Electron capture from He⁺ (n = 2) into Mn²⁴⁺ (n = 15)

An electron in ℝ³ has H = −½Δ − 25/r_A − 2/r_B in atomic units, with A and B fixed R apart. In ξ = (r_A+r_B)/R and η = (r_B−r_A)/R, the level 15tπ of MnHe²⁶⁺ has axial angular momentum m = 1, no node in ξ and 13 nodes in η, and 16uπ has one more in η (the names are those of the united atom). How close do their energies E come for 20 ≤ R ≤ 26?

Bounds are rounded outwards (lower ones down, upper ones up). Percentages and the tables' bounds on the gap come from the printed numbers.

A's n = 15 parabolic state with n₁ = 0, n₂ = 13 has E ≈ −25/18 − 2/R − 117/(5R²) − 1422/(5R³), and B's n = 2 state with n₂ = 0 has E ≈ −1/2 − 25/R + 75/(2R³). To order 1/R these uncertified curves meet at 23/(8/9) = 25.9, and with all their terms at 24.2. Their combinations have 13 + 0 = 13 or 14 nodes in η.

With E = −2p²/R², 2r_Ar_B(H−E) is the sum of X = −∂(ξ²−1)∂ + 1/(ξ²−1) + p²(ξ²−1) − 27Rξ on ξ > 1 and Y = −∂(1−η²)∂ + 1/(1−η²) + p²(1−η²) − 23Rη on |η| < 1. Both levels use X's lowest eigenvalue α, with Y's 14th or 15th β. Those never coincide, so 15tπ and 16uπ can't cross. As α + β grows with p and vanishes at a level, the level is above a trial energy exactly when α + β > 0 there. On Laguerre and Legendre series, X and Y are diagonal plus a sum of squares. Dropping the squares beyond a cut gives exact floors under α and β, and zeroing the coefficients beyond it gives ceilings.
At R = 23.8 and p = 21, 15tπ has α ≤ −593 and β ≤ 592, so α + β ≤ −1, and 16uπ has α ≥ −593.8 and β ≥ 594.2, so α + β ≥ 0.4. In Y, 441.0(1−η²) − 547.4η crests at η = −0.62 with the value 610.9, 19.1 above 15tπ's β ≈ 591.8, so the electron has to tunnel from B to A.

At 23.8, cuts at N Laguerre and L Legendre terms give:
N | L | 15tπ | 16uπ | apart by at least | time
3 | 26 | [−3.66, −1.52] | [−2.96, −1.39] | overlap | 30 ms
3 | 29 | [−2.27, −1.55] | [−2.07, −1.47] | overlap | 30 ms
4 | 32 | [−1.79, −1.56] | [−1.60, −1.53] | overlap | 30 ms
4 | 35 | [−1.5749, −1.5651] | [−1.5574, −1.5523] | 0.0077 | 40 ms
4 | 38 | [−1.5674, −1.5666] | [−1.5546, −1.5536] | 0.012 | 40 ms
5 | 41 | [−1.5668, −1.5667] | [−1.5538, −1.5537] | 0.0129 | 40 ms

From 20 to 26 the two trade places. The last column has each one's probability (uncertified) of being on B's side of the crest in Y's potential.
R | 15tπ | 16uπ | gap ≤ | on B
20 | [−1.77, −1.76] | [−1.64, −1.63] | 0.14 | 0.82, 0.15
23 | [−1.600, −1.599] | [−1.572, −1.571] | 0.029 | 0.83, 0.16
23.5 | [−1.578, −1.577] | [−1.562, −1.561] | 0.017 | 0.64, 0.35
23.8 | [−1.56672, −1.56671] | [−1.55371, −1.55370] | 0.0131 | 0.35, 0.64
24.1 | [−1.560, −1.559] | [−1.544, −1.543] | 0.017 | 0.12, 0.87
25 | [−1.546, −1.545] | [−1.507, −1.506] | 0.040 | 0.01, 0.98
26 | [−1.533, −1.532] | [−1.467, −1.466] | 0.067 | <0.01, 0.99

A table says nothing between its rows, but the product RE falls as R grows, by the virial theorem. So on a stretch [x, y] the gap is at least (y × 16uπ's floor at y − x × 15tπ's ceiling at x)/y. For instance,
on [25.04, 26], (25.04×1.544 − 26×1.467)/26 ≥ 0.0199;
on [24.52, 25.04], (24.52×1.551 − 25.04×1.505)/25.04 ≥ 0.0137;
on [24.22, 24.52], (24.22×1.556 − 24.52×1.527)/24.52 ≥ 0.00996;
on [23.91, 24.04], (23.91×1.5636 − 24.04×1.5454)/24.04 ≥ 0.00974;
on [23.8, 23.91], (23.8×1.5667 − 23.91×1.5501)/23.91 ≥ 0.00939;
on [23.69, 23.8], (23.69×1.5702 − 23.8×1.5538)/23.8 ≥ 0.00914;
on [23.56, 23.69], (23.56×1.5749 − 23.69×1.557)/23.69 ≥ 0.00925;
on [21.1, 22.44], (21.1×1.699 − 22.44×1.583)/22.44 ≥ 0.0145;
on [20, 21.1], (20×1.76 − 21.1×1.61)/21.1 ≥ 0.0582.
13 stretches prove a gap of at least 0.00800, 27 stretches (1.3 s) prove 0.0120, and 57 stretches (2.8 s) prove 0.0128. So the least gap is in [0.0128, 0.0131], which fixes it to 2.3%; its top end is 2.6% of He⁺'s n = 2 binding energy.

The slopes of the two series differ by 23/R² − 46.8/R³ − 966/R⁴ = 0.0341 at R = 23.8. With that, Landau–Zener theory (no bound) gives even odds of capture in one passage at the radial speed π(0.0131)²/(2 ln 2 × 0.0341) = 0.011.